The ground-state spin of spins 5/2 on an octagonal antiprism

All 16 sites have spin s = 5/2. H = Σ J Sᵢ·Sⱼ over 32 bonds:
J = 1 on the path 1–2–…–16, 1–8, 1–9, 1–10, 2–10, 2–11, 3–11, 3–12, 4–12, 4–13, 5–13, 5–14, 6–14, 6–15, 7–15, 7–16, 8–16, 9–16
Without diagonalizing, which total spin from 0 to 40 has the least energy E(S)? M is the total Sᶻ.

Bounds are rounded outwards (lower ones down, upper ones up). Differences and the percentage come from the printed bounds.

Lieb–Mattis fails on the loop 1–2–10–1, with its 3 antiferromagnetic bonds. A best collinear state turns 2, 4, 6, 8, 9, 11, 13, 15 down and frustrates 1–10, 2–11, 3–12, 4–13, 5–14, 6–15, 7–16, 8–9, for an energy −200 + 2×50 = −100 and |M| = 0. A matrix-product state certifies E(0) ≤ −124.88. Any sector with a lower bound above that is out.

Split H − 5.75M into solvable pieces and their symmetry images, whose minima add up to a lower bound. S(A) sums the spins on the sites A, and a ⊗ b → c gives the sizes of two spins and of their sum. M′ is a piece's own M:
  0.5 S₁·S₂ − M′ is least at 5/2 ⊗ 5/2 → 1: 0.5×(−7.75) − 1×1 = −4.875 [16 images]
  0.25 S(1,2,10)² − 1.25M′ is least at spin 3/2: 0.25×3.75 − 1.25×(3/2) = −0.9375 [16 images]
Bonds in several pieces get their full J: 2×0.5 = 1 on 1–2, 1–9 (and bonds equivalent by symmetry). The pieces' fields total 3×1.25 + 2×1 = 5.75 on every site. Subtract the squares' s(s+1) terms, 105. The sum is −16×4.875 − 16×0.9375 − 105 = −198, so at M = S, E(S) ≥ −198 + 5.75S. That reaches −124.88 at S ≈ 12.72, and excludes S ≥ 13.

A moment bound minimizes ⟨H⟩ requiring only ⟨O†O⟩ ≥ 0 for spin polynomials O of a given degree (at degree 3, scalars and vectors on connected sites), and that S² acts as S(S+1) in the moments used. Optimality adds two facts about a sector's lowest state: ⟨[H, Sᵢ·Sⱼ×Sₖ]⟩ = 0, and ⟨[O, [H, O]]⟩ ≥ 0 for O = Σ c Sᵢ·Sⱼ. Certified bounds on E(S) (costs are for S = 0), with a dash where one wasn't run:
S | multiplets | degree 1 (8 moments, <0.1 s) ≥ | degree 2 (284, 0.4 s) ≥ | + optimality (284, 0.6 s) ≥ | + degree 3 (1345, 5 s) ≥ | trial ≤
0 | 1.7×10⁹ | −152.58 | −127.48 | −126.90 | −125.56 | −124.88
1 | 4.9×10⁹ | −152.19 | −127.11 | −126.53 | −125.23 | −124.40
2 | 7.9×10⁹ | −151.42 | −126.34 | −125.75 | −124.47 | –
3 | 1.0×10¹⁰ | −150.26 | −125.16 | −124.57 | – | –
4 | 1.2×10¹⁰ | −148.71 | −123.59 | – | – | –
5 | 1.4×10¹⁰ | −146.78 | −121.60 | – | – | –
6 | 1.4×10¹⁰ | −144.46 | −119.21 | – | – | –
7 | 1.4×10¹⁰ | −141.76 | −116.40 | – | – | –
8 | 1.4×10¹⁰ | −138.67 | −113.19 | – | – | –
9 | 1.3×10¹⁰ | −135.20 | −109.58 | – | – | –
10 | 1.1×10¹⁰ | −131.33 | −105.56 | – | – | –
11 | 1.0×10¹⁰ | −127.08 | −101.14 | – | – | –
12 | 8.5×10⁹ | −122.45 | – | – | – | –
The spins not listed are already excluded.

Degree 1 removes S = 12; degree 2 removes S = 4 to 11; optimality removes S = 3; degree 3 removes S = 2. E(0) is enclosed to 0.68 (0.54% of 124.88). The bounds don't decide between S = 0 and 1. The trial energy for S = 1 is 0.48 above that for 0, and E(1) is enclosed to 0.83.

Uncertified, symmetrized ⟨Sᵢ·Sⱼ⟩ at S = 0 in the last relaxation (trial state in brackets), for one bond of each symmetry class: −5.29 (−5.16) on 1–2, −2.56 (−2.65) on 1–9.